Two-sided bounds on the ionization energies of AlCN

AlCN is linear, in the order Al–C–N along z. It has Al–C = 2.03 Å and C–N = 1.17 Å. Ĥ is the Coulomb Hamiltonian of 8 electrons (18 more are frozen) in 9 orbitals: 8σ² 2π⁴ 9σ² of Hartree–Fock (RHF) in cc-pVDZ, and the lowest 5 of the 6 virtual combinations closest to the STO-3G space. Its rounded integrals define a finite-basis problem, not the continuum one. Energies are in eV, with totals counted from E(RHF) = −334.228 Eh. The Fock levels are 8σ −14.77 (75% on N), 2π −12.45 (53% on N), 9σ −9.30 (87% on Al), 3π 3.64 (89% on Al), 4π 9.59 (51% on C) and 10σ 10.22 (75% on Al). Percentages are uncertified weights of orbitals on atoms and, below, of vectors in excitations i → a of the RHF determinant (only the largest are listed).

ψ is the lowest of 1386 ¹A₁ states (in C₂v). Bound the vertical ionization energies I₁ ≤ I₂ ≤ …, counted within each symmetry, to ²A₁ and ²B₂ states of AlCN⁺ in the same orbitals, with trial spaces of up to n + 1 holes and n particles (1h, 2h1p, …) and sharp floors under higher levels. Bounds are rounded outwards. Widths are taken from the printed bounds; other table entries, intermediate steps and diagnostics use unrounded values.

As exceptions, the intervals for I + ε and comparisons between bounds come from the printed numbers. In the tables, the Ritz value θ₁ is an upper bound, and so is rounded up.

A converged Temple bound fixes ψ's energy at −2.7481. Counted from there, Ritz values θ_j are upper bounds on I_j. Let W be the Gram matrix of their residuals, with W₁₁ = σ₁². Let β_m be level m + 1, rounded down after an untimed diagonalization and proved by a Cholesky factorization, so that I_(m+1) ≥ β_m. If θ_m < β_m, the eigenvalues of the m×m matrix θ_j δ_jk − W_jk/√((β_m − θ_j)(β_m − θ_k)) are lower bounds on I₁ to I_m (Lehmann; Temple for m = 1).

²A₁ has 1524 states, beginning with 91% 9σ hole, 82% 8σ hole, 59% 2π 9σ → 3π and 89% 2π 9σ → 3π, and β₁ = 13.51, β₂ = 16.20 and β₃ = 16.44. The bare 9σ hole has θ = 9.296 + 2.748, and 7.0% of its variance is from 2h1p terms; its largest part is 66% 2π² 9σ → 4π². At 3h2p, θ₁ = 9.571, θ₂ = 13.955, W₁₁ = 7.429, W₂₂ = 19.24 and |W₁₂| = 2.084. Temple gives I₁ ≥ 9.571 − 7.429/(13.51 − 9.571) ≈ 7.68. For m = 2 the diagonal is 9.571 − 7.429/6.629 = 8.45 and 13.955 − 19.24/2.245 = 5.38, and the coupling 2.084/√(6.629×2.245) = 0.540, so I₁ ≥ 5.29 and I₂ ≥ 8.54.
space | size | ms | θ₁ | σ₁ | I₁ ≥ (m = 1) | I₁ ≥ (m = 2) | I₁ ≥ (m = 3) | I₂ without β₁
1h | 2 | 5 | 12.05 | 9.27 | −46.56 | – | – | ≤ 17.52
2h1p | 24 | 7 | 11.69 | 8.87 | −31.33 | −259 | – | [−5.70, 15.95]
3h2p | 162 | 9 | 9.58 | 2.73 | 7.68 | 5.29 | – | [8.54, 13.96]
4h3p | 550 | 35 | 9.52 | 2.23 | 8.26 | 8.73 | 8.63 | [11.27, 13.65]
5h4p | 1080 | 180 | 9.411 | 0.369 | 9.377 | 9.390 | 9.390 | [13.22, 13.53]
6h5p | 1418 | 380 | 9.4090 | 0.140 | 9.4041 | 9.4060 | 9.4061 | [13.478, 13.514]
At 6h5p, m = 3 is 1.7 times as tight as Temple. At 3h2p, m = 2 is 2.3 times looser than Temple.

²B₂ has 1524 states, beginning with 87% 2π hole, 84% 9σ² → 3π, 77% 8σ 9σ → 3π and 54% 8σ 9σ → 3π, and β₁ = 14.87, β₂ = 17.86 and β₃ = 18.87. The bare 2π hole has θ = 12.453 + 2.748, and 18% of its variance is from 2h1p terms; its largest part is 46% 2π³ → 4π². At 3h2p, Temple gives I₁ ≥ 12.723 − 2.570²/(14.87 − 12.723) ≈ 9.64.
space | size | ms | θ₁ | σ₁ | I₁ ≥ (m = 1) | I₁ ≥ (m = 2) | I₁ ≥ (m = 3)
1h | 1 | 2 | 15.21 | 7.87 | – | – | –
2h1p | 21 | 6 | 14.48 | 7.05 | −110 | −140 | –
3h2p | 156 | 8 | 12.73 | 2.57 | 9.64 | −61.54 | –
4h3p | 552 | 26 | 12.63 | 1.77 | 11.22 | 12.02 | 7.23
5h4p | 1077 | 140 | 12.558 | 0.397 | 12.489 | 12.527 | 12.532
6h5p | 1417 | 310 | 12.5549 | 0.0814 | 12.5520 | 12.5536 | 12.5538
At 5h4p, m = 3 is 2.7 times as tight as Temple. At 3h2p, m = 2 is 24 times looser than Temple.

The best bounds, including those from β, compare with Koopmans' theorem (ε is the Fock level, as rounded) as follows, for the distinct tabulated levels enclosed to within 2 eV:
state | largest part | I | width/I | Koopmans' −ε | I + ε
1 ²A₁ | 91% 9σ hole | [9.4061, 9.4090] | 0.031% | 9.30 | [0.1061, 0.1090]
1 ²B₂ | 87% 2π hole | [12.5538, 12.5549] | 0.0088% | 12.45 | [0.1038, 0.1049]
2 ²A₁ | 82% 8σ hole | [13.51, 13.514] | 0.030% | 14.77 | [−1.260, −1.256]